Ising model on the centred rectangular lattice, with J₁, J₂, J₃ and h

The infinite centred rectangular lattice consists of the integer points (x, y) with x + y even, with metric R² = x² + 2y². Each site has a spin σ = ±1, and H = Σ J σᵢσⱼ − Σ h σᵢ, counting each pair once, with couplings labelled by symmetry class.

class | R² | example | pairs per site
1 | 3 | (0,0) to (1,1) | 2
2 | 4 | (0,0) to (2,0) | 1
3 | 8 | (0,0) to (0,2) | 1

Bound the ground-state energy per site, E₀, for (J₁, J₂, J₃, h) = (4, 2, 2, 9), (2, −1, 1, 7), (3, 2, −2, 8), (−3, 1, 1, 1), (5, 2, 5, 1) and (3, −1, 1, 1).

With spatial averages M = ⟨σ⟩ and C = ⟨σᵢσⱼ⟩, the energy per site is E = 2J₁C₁ + J₂C₂ + J₃C₃ − hM. An inequality that holds in every state of a small cluster can be averaged over all the cluster's symmetry images. That makes it a linear constraint on these moments in any configuration, periodic or not. Below, a, b, c, … are the values on a cluster's sites, in order, and brackets give the classes of their pairs. Each step adds a constraint that the last optimum violates, and minimizes E again. The steps were picked from a wider search, with the final certificate known.

For (4, 2, 2, 9), E = −9M + 8C₁ + 2C₂ + 2C₃. Term by term, E ≥ −21 at the moments (M, C₁, C₂, C₃) = (1, −1, −1, −1).
On the pair a (0,0), b (1,1) [in class 1], L₁ = ⟨(1−a)(1−b)⟩ = 1 − 2M + C₁ ≥ 0. It was −2 at the last optimum; now linear programming gives E ≥ −12 at (0, −1, −1, −1).
On the triangle a (0,0), b (1,1), c (0,2) [ab, bc in class 1; ac in 3], ⟨(a+b+c)²⟩ = 3 + 4C₁ + 2C₃ ≥ 1, as the sum is odd, so L₂ = 1 + 2C₁ + C₃ ≥ 0. It was −2; now E ≥ −17/2 at (1/2, 0, −1, −1).
On (0,0), (2,0) [in class 2], L₃ = ⟨(1−a)(1−b)⟩ = 1 − 2M + C₂ ≥ 0. It was −1; now E ≥ −8 at (0, −1, −1, 1).
On (0,0), (2,0), (1,1) [ac, bc in 1; ab in 2], (a+b+c)² ≥ 1 gives L₄ = 1 + 2C₁ + C₂ ≥ 0. It was −2; now E ≥ −7 at (1/3, −1/3, −1/3, −1/3).
On the rhombus a (1,−1), b (0,0), c (2,0), d (1,1) [ab, ac, bd, cd in 1; bc in 2; ad in 3], ⟨(a+b+c+d−1)²⟩ = 5 − 8M + 8C₁ + 2C₂ + 2C₃ ≥ 1, so L₅ = 2 − 4M + 4C₁ + C₂ + C₃ ≥ 0. It was −4/3; now E ≥ −14/3 at (2/3, 1/3, 1/3, −1).
On (0,0), (0,2) [in class 3], L₆ = ⟨(1−a)(1−b)⟩ = 1 − 2M + C₃ ≥ 0. It was −4/3; now E ≥ −9/2 at (1/2, 0, 0, 0).
The certificate is E + 9/2 = (1/2)L₁ + (1/8)L₃ + (15/8)L₅ + (1/8)L₆, in which no term is negative. From above, a search of periodic cells suggests σ = −1 only at (0,0), with periods (2,2), (2,−2) (4-site cell). Per cell 4 of 8, 2 of 4 and 2 of 4 pairs are antiparallel, which matches the optimum, so E₀ = −9/2.
Relative to the ordering energy (a uniformly random configuration’s energy minus this one’s), 9/2, the gap went 367%, 167%, 89%, 78%, 56%, 3.7%, 0, and dropping one constraint reopens it to 11% (L₁), 3.7% (L₃), 56% (L₅) or 3.7% (L₆). The simpler choice of σ = −1 only where x ≡ 0 mod 3 (3-site cell) has moments (1/3, −1/3, −1/3, 1), so the certificate's nonzero term is L₆ = 4/3, and it lies (1/8)·(4/3) = 1/6 above the lower bound.

For (2, −1, 1, 7), E = −7M + 4C₁ − C₂ + C₃. With L₁ to L₆, E ≥ −5 at (1/3, −1/3, 1, −1/3).
The certificate is E + 5 = 3L₁ + (1/2)L₂ + (1/2)L₆ + (1 − C₂). Take σ = −1 only where y ≡ 0 mod 3 (3-site cell). Per cell 4 of 6, 0 of 3 and 2 of 3 pairs are antiparallel, which matches the optimum, so E₀ = −5.
Relative to the ordering energy, 5, dropping one constraint reopens the gap to 40% (L₁) or 10% (L₆). Dropping just L₂ costs nothing. For general couplings the multipliers are (2J₁ − 2J₃ + h)/3 on L₁, (4J₁ + 2J₃ − h)/6 on L₂, (4J₃ + h − 4J₁)/6 on L₆ and −J₂ on (1 − C₂). Varying h alone, the proof holds for 4 ≤ h ≤ 10. Below 4 the structure is beaten by σ = −1 only where x ≡ 0 mod 2 (2-site cell), with moments (0, −1, 1, 1). Above 10 it is beaten by σ = +1 everywhere, with moments (1, 1, 1, 1).

For (3, 2, −2, 8), E = −8M + 6C₁ + 2C₂ − 2C₃. With L₁ to L₆, E ≥ −22/3 at (1/3, −1/3, −1/3, 1).
The certificate is E + 22/3 = (10/3)L₁ + (2/3)L₃ + (4/3)L₄ + 2(1 − C₃). Take σ = −1 only where x ≡ 0 mod 3 (3-site cell). Per cell 4 of 6, 2 of 3 and 0 of 3 pairs are antiparallel, which matches the optimum, so E₀ = −22/3.
Relative to the ordering energy, 22/3, dropping one constraint reopens the gap to 9.1% (L₁) or 9.1% (L₃). Dropping just L₄ costs nothing. As M = 1/3 − (1/3)L₁ − (1/6)L₃ + (1/6)L₄, any configuration within ε of E₀ has 1/3 − (1/4)ε ≤ M ≤ 1/3 + (1/8)ε.

For (−3, 1, 1, 1), E = −M − 6C₁ + C₂ + C₃. With L₁ to L₆, E ≥ −8 at (0, 1, −1, −1).
On the sites of L₂, (a−b+c)² ≥ 1 gives L₇ = 1 − 2C₁ + C₃ ≥ 0. It was −2; now E ≥ −6 at (0, 1, −1, 1).
On the sites of L₄, (a+b−c)² ≥ 1 gives L₈ = 1 − 2C₁ + C₂ ≥ 0. It was −2; now E ≥ −5 at (1, 1, 1, 1).
The certificate is E + 5 = (1/2)L₃ + L₇ + (1/2)L₈ + 3(1 − C₁). Take σ = +1 everywhere. Per cell 0 of 2, 0 of 1 and 0 of 1 pairs are antiparallel, which matches the optimum, so E₀ = −5.
Relative to the ordering energy, 5, the gap went 60%, 20%, 0, and dropping one constraint reopens it to 20% (L₇) or 20% (L₈). Dropping just L₃ costs nothing. For general couplings the multipliers are h/2 on L₃, J₃ on L₇, (2J₂ − h)/2 on L₈ and h − 2J₁ − 2J₂ − 2J₃ on (1 − C₁). Varying h alone, the proof holds for 0 ≤ h ≤ 2.

For (5, 2, 5, 1), E = −M + 10C₁ + 2C₂ + 5C₃. With L₁ to L₈, E ≥ −7 at (0, 0, −1, −1).
The certificate is E + 7 = (9/2)L₂ + (1/4)L₅ + (7/4)(1 + C₂) + (1/4)(1 + C₃). Take σ = −1 only where x − y ≡ 0 mod 4 (2-site cell). Per cell 2 of 4, 2 of 2 and 2 of 2 pairs are antiparallel, which matches the optimum, so E₀ = −7.
Relative to the ordering energy, 7, dropping one constraint reopens the gap to 79% (L₂). Dropping just L₅ costs nothing. As M = (1/2)L₂ − (1/4)L₅ + (1/4)(1 + C₂) − (1/4)(1 + C₃), any configuration within ε of E₀ has −ε ≤ M ≤ (1/7)ε.

For (3, −1, 1, 1), E = −M + 6C₁ − C₂ + C₃. With L₁ to L₈, E ≥ −6 at (0, −1, 1, 1).
The certificate is E + 6 = (1/2)L₁ + L₂ + (7/2)(1 + C₁) + (1 − C₂). Take σ = −1 only where x ≡ 0 mod 2 (2-site cell). Per cell 4 of 4, 0 of 2 and 0 of 2 pairs are antiparallel, which matches the optimum, so E₀ = −6.
Relative to the ordering energy, 6, dropping one constraint reopens the gap to 25% (L₂). Dropping just L₁ costs nothing. The simpler choice of σ = +1 everywhere has moments (1, 1, 1, 1), so the certificate's nonzero terms are L₂ = 4 and 1 + C₁ = 2, and it lies 4 + (7/2)·2 = 11 above the lower bound.

The searches whose results were kept took 0.4 s.